Fermions at fillings 1/4, 4/11 and 2/3 of the n = 2 Landau level, with dipolar repulsion

Spin-polarized fermions on the infinite plane are confined to the n = 2 Landau level, with ν particles per flux quantum. Lengths are in magnetic lengths. Parallel dipoles stand side by side in a frozen Gaussian transverse state with oscillator length 0.6. The net contact term is tuned to zero, and the rest falls as 1/r³. The pair potential is v(r) = (4/√π) ∫₀^∞ s² exp(−s²r²) ds/(1 + 0.72s²)^(3/2). The level's form factor is F = 1 − x + (1/8)x², with x = k². We bound ε, the least interaction energy per particle less the uniform mean field, in this projected model.

Bounds are rounded outwards: lower ones and their terms down, and upper ones (the trial states' energies) up. Gaps and percentages come from the printed numbers.

The guiding centres Rⱼ have a structure factor s = ⟨|Σⱼ exp(ik·Rⱼ)|²⟩/N ≥ 0, averaged over angles and without the mean density's peak. Write x = k² and [f] = ∫s f exp(−x/2) dx. A particle has on average aₘ = 2ν − 2(−1)ᵐ + [Lₘ] ≥ 0 partners of relative angular momentum m, with Laguerre's Lₘ(x). The statistics make aₘ = 0 for even m. Pairs of holes can't be negative in number either, so aₘ ≥ 8 − 4/ν for odd m. With U = (1 − x + (1/8)x²)² v̂/(4π), ε = ε₀ + [U]/2, where ε₀ = −½∫U exp(−x/2) dx = −0.17949, rounded down. Since s ≥ 0, any W ≤ U has [W] ≤ [U]. A certificate is a W whose moment the constraints bound from below. Interval arithmetic proves each inequality for all x > 0.

Those are the pair constraints. For three-fermion operators O, ⟨O†O + OO†⟩ ≥ 0 gives matrix conditions on the same unknowns. T2 is for a pair with odd m and a hole with angular momentum j about it, up to some m + j. Its diagonal is aₘ/4 + [ψ] ≥ 1, where ψ = 2(i!/(i + l)!) xˡ Lᵢ⁽ˡ⁾(x)² exp(−x/2), i = min(m, j) and l = |m − j|. T1 is for three particles, up to some total angular momentum, and starts with 3a₁ + a₃ ≥ 16 − 16/(3ν).

ν = 1/4. Use T2 for m = 3 and j = 2, with ψ = (2/3)x(3 − 3x + (1/2)x²)² exp(−x/2). The optimum with pair constraints alone violates it, with a₃/4 + [ψ] = 0.857.
W = 0.065L₀ + 0.0289L₂ + 0.02175L₃ + 0.0492L₄ + 0.0104L₅ + 0.019ψ = 0.17525 − 0.37185x + 0.49335x²/2 − 0.32255x³/6 + 0.1012x⁴/24 − 0.0104x⁵/120 + 0.019ψ ≤ U

x | 0.5 | 1.3 | 2 | 3.7 | 6.5 | 10 | 15
U | 0.1144 | 0.0024 | 0.0659 | 0.1953 | 0.0070 | 1.375 | 16.89
W | 0.0576 | 0.0024 | 0.0622 | 0.1951 | 0.0066 | 1.317 | 16.84

So [W] = 0.2409 − 0.3505ν + 0.017a₃ + 0.0104a₅ + 0.019(a₃/4 + [ψ] − 1), and ε ≥ −0.17949 + 0.07663 = −0.10286.

ν = 4/11. Use T2 for m = 1 and j = 1, with ψ = 2(1 − x)² exp(−x/2). The optimum with pair constraints alone violates it, with a₁/4 + [ψ] = 0.851.
W = 0.0362L₀ + 0.01305L₁ + 0.0214L₂ + 0.0372L₄ + 0.007L₅ + 0.0522ψ = 0.11485 − 0.23965x + 0.3146x²/2 − 0.2188x³/6 + 0.0722x⁴/24 − 0.007x⁵/120 + 0.0522ψ ≤ U

x | 0.5 | 1 | 1.4 | 2 | 4 | 5.9 | 10 | 14.5
U | 0.1144 | 0.0053 | 0.0072 | 0.0659 | 0.1921 | 0.0468 | 1.375 | 14.18
W | 0.0503 | −0.0010 | 0.0071 | 0.0577 | 0.1767 | 0.0465 | 1.289 | 14.15

So [W] = 0.2017 − 0.2297ν + 0.007a₅ + 0.0522(a₁/4 + [ψ] − 1), and ε ≥ −0.17949 + 0.05908 = −0.12041.

ν = 2/3. Use T2 for m = 1 and j = 1, with ψ = 2(1 − x)² exp(−x/2). The optimum with pair constraints alone violates it, with a₁/4 + [ψ] = 0.959.
W = 0.0363L₀ + 0.0131L₁ + 0.0215L₂ + 0.0373L₄ + 0.0071L₅ + 0.0524ψ = 0.1153 − 0.2408x + 0.3163x²/2 − 0.2202x³/6 + 0.0728x⁴/24 − 0.0071x⁵/120 + 0.0524ψ ≤ U

x | 0.5 | 1 | 1.4 | 2 | 4 | 5.9 | 10 | 14.3
U | 0.1144 | 0.0053 | 0.0072 | 0.0659 | 0.1921 | 0.0468 | 1.375 | 13.18
W | 0.0504 | −0.0011 | 0.0071 | 0.0579 | 0.1773 | 0.0467 | 1.296 | 13.17

So [W] ≥ 0.06266 + 0.0071(a₅ − 2) + 0.0524(a₁/4 + [ψ] − 1), and ε ≥ −0.17949 + 0.03133 = −0.14816.

Upper bounds come from Hartree–Fock states. Uniform occupation gives νε₀, and each density wave adds its direct energy less its exchange. One crystal that converged poorly is left out.

State | ν = 1/4 | ν = 4/11 | ν = 2/3
uniform occupation | −0.0448 | −0.0652 | −0.1196
stripes | −0.0798 (period 6) | −0.0997 (period 6.1) | −0.1371 (period 6.1)
triangular Wigner crystal | −0.0759 | −0.0812 | −0.1289 (of holes)
triangular crystal of 2-particle bubbles | −0.0875 | −0.1007 | −0.1390 (of holes)
triangular crystal of 3-particle bubbles | −0.0707 | −0.1011 | −0.1374 (of holes)
triangular crystal of 4-particle bubbles | – | −0.0908 | −0.1307 (of holes)

Optimized lower bounds follow, first from the pair constraints up to a given m, and last with one group of them left out.

Constraints | ν = 1/4 | ν = 4/11 | ν = 2/3 | Time
s ≥ 0 alone | −0.1795 | −0.1795 | −0.1795 | –
m ≤ 1 | −0.1795 | −0.1795 | −0.1795 | 0.1 s
m ≤ 3 | −0.1795 | −0.1795 | −0.1795 | 0.09 s
m ≤ 5 | −0.1065 | −0.1246 | −0.1498 | 0.04 s
m ≤ 7 | −0.1014 | −0.1233 | −0.1486 | 0.06 s
m ≤ 11 | −0.1013 | −0.1226 | −0.1483 | 0.06 s
m ≤ 15 | −0.1011 | −0.1226 | −0.1483 | 0.1 s
m ≤ 19 | −0.1010 | −0.1226 | −0.1483 | 0.1 s
pairs and T1 to 15 | −0.1010 | −0.1216 | −0.1483 | 0.2 s
pairs and T2 to 4 | −0.1010 | −0.1189 | −0.1474 | 0.1 s
pairs and T2 to 10 | −0.0995 | −0.1164 | −0.1461 | 0.3 s
pairs and T1 to 15 and T2 to 16 | −0.0989 | −0.1141 | −0.1453 | 0.9 s
m ≤ 19 without the statistics' zeros | −0.1012 | −0.1230 | −0.1486 | –
m ≤ 19 without aₘ ≥ 0 | −0.1197 | −0.1288 | −0.1483 | –
m ≤ 19 without hole pairs | – | – | −0.1529 | –

With gaps relative to the best trial state's gain over uniform occupation:
At ν = 1/4, −0.0989 ≤ ε ≤ −0.0875 (27%); T1 and T2 close 16% of the gap that pairs leave.
At ν = 4/11, −0.1141 ≤ ε ≤ −0.1011 (36%); T1 and T2 close 40% of the gap that pairs leave.
At ν = 2/3, −0.1453 ≤ ε ≤ −0.1390 (32%); T1 and T2 close 32% of the gap that pairs leave.

The first amplitudes at the relaxations' optima are uncertified, and 0 means under 0.0005.

m | 1 | 3 | 5 | 7
pseudopotential Vₘ | 0.0654 | 0.0627 | 0.0420 | 0.0162
ν = 1/4: aₘ with pair constraints | 0.57 | 0 | 0 | 0
with T1 and T2 | 0.58 | 0 | 0 | 1.31
in the best trial state | 1.00 | 0.05 | 0.28 | 0.75
ν = 4/11: aₘ with pair constraints | 1.41 | 0 | 0 | 3.04
with T1 and T2 | 1.32 | 0.40 | 0.22 | 2.97
in the best trial state | 1.52 | 0.70 | 0.70 | 1.21
ν = 2/3: aₘ with pair constraints | 2.59 | 2.00 | 2.00 | 3.03
with T1 and T2 | 2.60 | 2.11 | 2.02 | 3.46
in the best trial state | 2.52 | 2.19 | 2.54 | 2.81